Blume–Capel model on the simple cubic lattice, with J₁, J₂, J₃, J₄, h and D

The infinite simple cubic lattice consists of the integer points (x, y, z), with metric R² = x² + y² + z². Each site has a spin S = 0 or ±1, and H = Σ J SᵢSⱼ + Σ D Sᵢ² − Σ h Sᵢ, counting each pair once, with couplings labelled by symmetry class.

class | R² | example | pairs per site
1 | 1 | (0,0,0) to (1,0,0) | 3
2 | 2 | (0,0,0) to (1,1,0) | 6
3 | 3 | (0,0,0) to (1,1,1) | 4
4 | 4 | (0,0,0) to (2,0,0) | 3

Bound the ground-state energy per site, E₀, for (J₁, J₂, J₃, J₄, h, D) = (3, −1, −1, 1, 1, 8), (8, 2, 1, −1, 65, 9), (5, 3, 1, 1, 76, 7) and (12, 4, 1, 2, 18, 15).

With spatial averages M = ⟨S⟩, Q = ⟨S²⟩ and C = ⟨SᵢSⱼ⟩, the energy per site is E = 3J₁C₁ + 6J₂C₂ + 4J₃C₃ + 3J₄C₄ − hM + DQ. An inequality that holds in every state of a small cluster can be averaged over all the cluster's symmetry images. That makes it a linear constraint on these moments in any configuration, periodic or not. Below, a, b, c, … are the values on a cluster's sites, in order, and brackets give the classes of their pairs. Each step adds a constraint that the last optimum violates, and minimizes E again. The steps were picked from a wider search, with the final certificate known.

For (3, −1, −1, 1, 1, 8), E = −M + 8Q + 9C₁ − 6C₂ − 4C₃ + 3C₄. Term by term, E ≥ −23 at the moments (M, Q, C₁, C₂, C₃, C₄) = (1, 0, −1, 1, 1, −1).
On the site a (0,0,0), the integer N = a has ⟨N⟩ = M and ⟨N²⟩ = Q, so N(N−1) ≥ 0 gives L₁ = −M + Q ≥ 0. It was −1 at the last optimum; now linear programming gives E ≥ −22 at (0, 0, −1, 1, 1, −1).
On (0,0,0), (1,0,0) [in class 1], (a+b)(a+b+1) ≥ 0 gives L₂ = M + Q + C₁ ≥ 0. It was −1; now E ≥ −37/2 at (1/2, 1/2, −1, 1, 1, −1).
On the sites of L₂, (a+b)(a+b−1) ≥ 0 gives L₃ = −M + Q + C₁ ≥ 0. It was −1; now E ≥ −14 at (0, 1, −1, 1, 1, −1).
On the straight row a (0,0,0), b (1,0,0), c (2,0,0) [ab, bc in class 1; ac in 4], a² + 2b² + c² + 3ab + 2ac + 3bc ≥ 0 in all 3³ states, so L₄ = 2Q + 3C₁ + C₄ ≥ 0. It was −2; now E ≥ −10 at (0, 0, 0, 1, 1, 0).
On a (1,0,−1), b (0,−1,0), c (0,0,0), d (1,0,0), e (0,1,0), f (1,0,1), add these lines, whose means follow the arrows:
  6(c² + d²) + 2(a² + b² + e² + f²) → 20Q
  7(ad + bc + ce + df) − 12cd → 16C₁
  −7(ac + bd + cf + de) → −28C₂
  −4(ab + ae + bf + ef) → −16C₃
  4(af + be) → 8C₄
Over 3⁶ states the least sum is 0, so L₅ = 5Q + 4C₁ − 7C₂ − 4C₃ + 2C₄ ≥ 0. It was −11; now E ≥ −8/7 at (0, 1, −1, −1/7, 1, 1).
On the square a (0,0,0), b (1,0,0), c (0,1,0), d (1,1,0) [ab, ac, bd, cd in 1; ad, bc in 2], N = a+b+c+d has ⟨N⟩ = 4M and ⟨N²⟩ = 4Q + 8C₁ + 4C₂, so N(N−1) ≥ 0 gives L₆ = −M + Q + 2C₁ + C₂ ≥ 0. It was −8/7; now E ≥ 0 at (2/3, 1, −1/3, 1/3, −1/6, −1).
The certificate is E = L₄ + L₅ + L₆, in which no term is negative. From above, a search of periodic cells suggests S = 0 everywhere. Per cell SᵢSⱼ sums to 0 over 3, 0 over 6, 0 over 4 and 0 over 3 pairs, and the moments are (0, 0, 0, 0, 0, 0), so E₀ = 0.
Relative to the ordering energy (a uniformly random configuration’s energy minus this one’s), 16/3, the gap went 431%, 413%, 347%, 263%, 188%, 21%, 0, and dropping one constraint reopens it to 29% (L₄), 188% (L₅) or 21% (L₆).

For (8, 2, 1, −1, 65, 9), E = −65M + 9Q + 24C₁ + 12C₂ + 4C₃ − 3C₄. With L₁ to L₆, E ≥ −63 at (1, 1, 0, 0, −1, 1).
On (0,0,0), (1,1,0) [in class 2], (a+b−1)(a+b−2) ≥ 0 gives L₇ = 1 − 3M + Q + C₂ ≥ 0. It was −1; now E ≥ −51 at (1, 1, 0, 1, −1, 1).
On (0,0,0), (1,1,1) [in class 3], (a+b−1)(a+b−2) ≥ 0 gives L₈ = 1 − 3M + Q + C₃ ≥ 0. It was −2; now E ≥ −179/4 at (3/4, 1, −1/4, 1/4, 1/4, 1).
On the sites of L₂, −a − b + ab ≥ −1 in all 3² states, so L₉ = 1 − 2M + C₁ ≥ 0. It was −3/4; now E ≥ −69/2 at (1/2, 1, 0, −1/2, −1/2, 1).
On a (0,0,0), b (1,0,0), c (0,1,0), d (1,1,0), e (0,0,1), f (1,0,1) [ab, ac, ae, bd, bf, cd, ef in 1; ad, af, bc, be, ce, df in 2; cf, de in 3], N = a+b+c+d+e+f has ⟨N⟩ = 6M and ⟨N²⟩ = 6Q + 14C₁ + 12C₂ + 4C₃, so (N−3)(N−4) ≥ 0 gives L₁₀ = 6 − 21M + 3Q + 7C₁ + 6C₂ + 2C₃ ≥ 0. It was −11/2; now E ≥ −25 at (3/4, 3/4, 1/2, 1/2, 1/2, 1).
On (0,0,0), (2,0,0) [in class 4], (a−b)(a−b−1) ≥ 0 gives L₁₁ = Q − C₄ ≥ 0. It was −1/4; now E ≥ −416/17 at (14/17, 1, 11/17, 8/17, 8/17, 1).
On a (0,0,0), b (1,0,0), c (0,1,0), d (1,1,0), e (0,0,1), f (1,0,1), g (0,1,1) [ab, ac, ae, bd, bf, cd, cg, ef, eg in 1; ad, af, ag, bc, be, ce, df, dg, fg in 2; bg, cf, de in 3], N = a+b+c+d+e+f+g has ⟨N⟩ = 7M and ⟨N²⟩ = 7Q + 18C₁ + 18C₂ + 6C₃, so (N−4)(N−5) ≥ 0 gives L₁₂ = 20 − 63M + 7Q + 18C₁ + 18C₂ + 6C₃ ≥ 0. It was −33/17; now E ≥ −191/8 at (5/8, 5/8, 1/4, 13/40, 31/40, 5/8).
The certificate is E + 191/8 = (3/4)L₁ + (89/8)L₉ + (7/8)L₁₀ + 3L₁₁ + (3/8)L₁₂. Take S = 0 at (0,0,0), (1,1,0), (1,0,1); otherwise S = +1, with periods (2,0,0), (0,2,0), (0,0,2) (8-site cell). Per cell SᵢSⱼ sums to 6 over 24, 24 over 48, 8 over 32 and 15 over 24 pairs, and the moments are (5/8, 5/8, 1/4, 1/2, 1/4, 5/8), so E₀ = −191/8.
Relative to the ordering energy, 6 + 191/8 = 239/8, the gap went 131%, 91%, 70%, 36%, 3.8%, 2.0%, 0, and dropping one constraint reopens it to 0.21% (L₁), 15% (L₉), 0.98% (L₁₀), 3.8% (L₁₁) or 2.0% (L₁₂). The simpler choice of S = +1 where x + y + z ≡ 0 mod 2; otherwise S = 0 (2-site cell) has moments (1/2, 1/2, 0, 1/2, 0, 1/2), so the certificate's nonzero term is L₁₂ = 1, and it lies (3/8)·1 = 3/8 above the lower bound.

For (5, 3, 1, 1, 76, 7), E = −76M + 7Q + 15C₁ + 18C₂ + 4C₃ + 3C₄. With L₁ to L₁₂, E ≥ −112/3 at (89/105, 1, 26/35, 19/35, 19/35, −1).
On the sites of L₁₁, (a+b)(a+b−1) ≥ 0 gives L₁₃ = −M + Q + C₄ ≥ 0. It was −89/105; now E ≥ −526/15 at (13/15, 1, 11/15, 3/5, 3/5, −2/15).
On the sites of L₁₁, −a − b + ab ≥ −1 in all 3² states, so L₁₄ = 1 − 2M + C₄ ≥ 0. It was −13/15; now E ≥ −487/15 at (13/15, 1, 11/15, 3/5, 3/5, 11/15).
On the centred octahedron a (0,0,−1), b (0,−1,0), c (−1,0,0), d (0,0,0), e (1,0,0), f (0,1,0), g (0,0,1) [ad, bd, cd, de, df, dg in 1; ab, ac, ae, af, bc, be, bg, cf, cg, ef, eg, fg in 2; ag, bf, ce in 4], N = a+b+c+d+e+f+g has ⟨N⟩ = 7M and ⟨N²⟩ = 7Q + 12C₁ + 24C₂ + 6C₄, so (N−5)(N−6) ≥ 0 gives L₁₅ = 30 − 77M + 7Q + 12C₁ + 24C₂ + 6C₄ ≥ 0. It was −32/15; now E ≥ −1285/41 at (35/41, 1, 29/41, 73/123, 23/41, 1).
On the cube a (0,0,0), b (1,0,0), c (0,1,0), d (1,1,0), e (0,0,1), f (1,0,1), g (0,1,1), k (1,1,1) [ab, ac, ae, bd, bf, cd, cg, dk, ef, eg, fk, gk in 1; ad, af, ag, bc, be, bk, ce, ck, df, dg, ek, fg in 2; ak, bg, cf, de in 3], N = a+b+c+d+e+f+g+k has ⟨N⟩ = 8M and ⟨N²⟩ = 8Q + 24C₁ + 24C₂ + 8C₃, so (N−6)(N−7) ≥ 0 gives L₁₆ = 21 − 52M + 4Q + 12C₁ + 12C₂ + 4C₃ ≥ 0. It was −63/41; now E ≥ −213/7 at (6/7, 6/7, 5/7, 5/7, 3/4, 5/7).
The certificate is E + 213/7 = (9/14)L₁ + (6/7)L₇ + (3/7)L₉ + (12/7)L₁₄ + (3/14)L₁₅ + L₁₆. Take S = 0 where 3x + y + 2z ≡ 0 mod 7; otherwise S = +1 (7-site cell). Per cell SᵢSⱼ sums to 15 over 21, 30 over 42, 21 over 28 and 15 over 21 pairs, which matches the optimum, so E₀ = −213/7.
Relative to the ordering energy, 14/3 + 213/7 = 737/21, the gap went 20%, 13%, 5.8%, 2.6%, 0, and dropping one constraint reopens it to 0.11% (L₁), 0.20% (L₇), 0.052% (L₉), 0.63% (L₁₄), 2.9% (L₁₅) or 2.6% (L₁₆). As C₃ = 3/4 + 2L₁ − 3L₇ − 3L₉ + (1/4)L₁₆, any configuration within ε of E₀ has 3/4 − 7ε ≤ C₃ ≤ 3/4 + (28/9)ε.

For (12, 4, 1, 2, 18, 15), E = −18M + 15Q + 36C₁ + 24C₂ + 4C₃ + 6C₄. With L₁ to L₁₆, E ≥ −19 at (0, 1, 0, −1, −1, −1).
On the centred square a (0,−1,0), b (−1,0,0), c (0,0,0), d (1,0,0), e (0,1,0) [ac, bc, cd, ce in 1; ab, ad, be, de in 2; ae, bd in 4], N = a+b+2c+d+e has ⟨N⟩ = 6M and ⟨N²⟩ = 8Q + 16C₁ + 8C₂ + 4C₄, so N(N−1) ≥ 0 gives L₁₇ = −3M + 4Q + 8C₁ + 4C₂ + 2C₄ ≥ 0. It was −2; now E ≥ −79/6 at (1/18, 1, 1/36, −1, −1, −1/36).
On the sites of L₁₅, N = a+b+c+3d+e+f+g has ⟨N⟩ = 9M and ⟨N²⟩ = 15Q + 36C₁ + 24C₂ + 6C₄, so (N−1)(N−2) ≥ 0 gives L₁₈ = 2 − 27M + 15Q + 36C₁ + 24C₂ + 6C₄ ≥ 0. It was −23/3; now E ≥ −45/4 at (−7/12, 1, −7/24, −1, −1, 7/24).
On the sites of L₁₆, N = a+b+c+d+e+f+g+k has ⟨N⟩ = 8M and ⟨N²⟩ = 8Q + 24C₁ + 24C₂ + 8C₃, so N(N−1) ≥ 0 gives L₁₉ = −M + Q + 3C₁ + 3C₂ + C₃ ≥ 0. It was −79/24; now E ≥ −28/13 at (3/13, 1, −19/39, 5/12, −29/52, −7/13).
On the sites of L₄, (a+b+c)(a+b+c−1) ≥ 0 gives L₂₀ = −3M + 3Q + 4C₁ + 2C₄ ≥ 0. It was −28/39; now E ≥ −14/9 at (1/9, 1, −23/36, 7/18, −5/36, −1/18).
On the sites of L₄, ab + ac + bc ≥ −1 in all 3³ states, so L₂₁ = 1 + 2C₁ + C₄ ≥ 0. It was −1/3; now E ≥ −4/3 at (1/9, 7/9, −17/36, 5/18, −1/12, −1/18).
The certificate is E + 4/3 = L₁₇ + (1/3)L₁₈ + 4L₁₉ + (2/3)L₂₀ + (2/3)L₂₁. Take S = −1 at (0,0,0), (4,0,0), (2,1,0), (2,0,1), (1,0,2), (0,0,4); S = +1 at (0,0,−1), (0,−1,0), (−1,0,0), (2,0,0), (0,1,0), (3,1,0), (1,0,1), (2,1,1), (0,0,2), (2,0,2), (1,2,2), (0,0,5); otherwise S = 0, with periods (2,2,−2), (1,1,4), (−1,4,1) (50-site cell). Per cell SᵢSⱼ sums to −24 over 150, 24 over 300, 0 over 200 and −6 over 150 pairs, and the moments are (3/25, 9/25, −4/25, 2/25, 0, −1/25), so −4/3 ≤ E₀ ≤ −21/25. The gap, 1/25 + (1/3)·(2/25) + (2/3)·(16/25) = 37/75, comes from L₁₇ = 1/25, L₁₈ = 2/25 and L₂₁ = 16/25. The search did not close it.
Relative to the ordering energy, 10 + 21/25 = 271/25, the gap went 168%, 114%, 96%, 12%, 6.6%, 4.6%, and dropping one constraint widens it to 11% (L₁₇), 18% (L₁₈), 96% (L₁₉), 9.3% (L₂₀) or 6.6% (L₂₁). The simpler choice of S = −1 where x + 2y − z ≡ 0, 3 mod 7; S = 0 for 4, 6; otherwise S = +1 (7-site cell) has moments (1/7, 5/7, −2/7, 5/42, 0, −5/21), so the certificate's nonzero terms are L₁₇ = 1/7, L₁₉ = 1/14, L₂₀ = 2/21 and L₂₁ = 4/21, and it lies 1/7 + 4·(1/14) + (2/3)·(2/21) + (2/3)·(4/21) = 13/21 above the lower bound.

The searches whose results were kept took 6 s.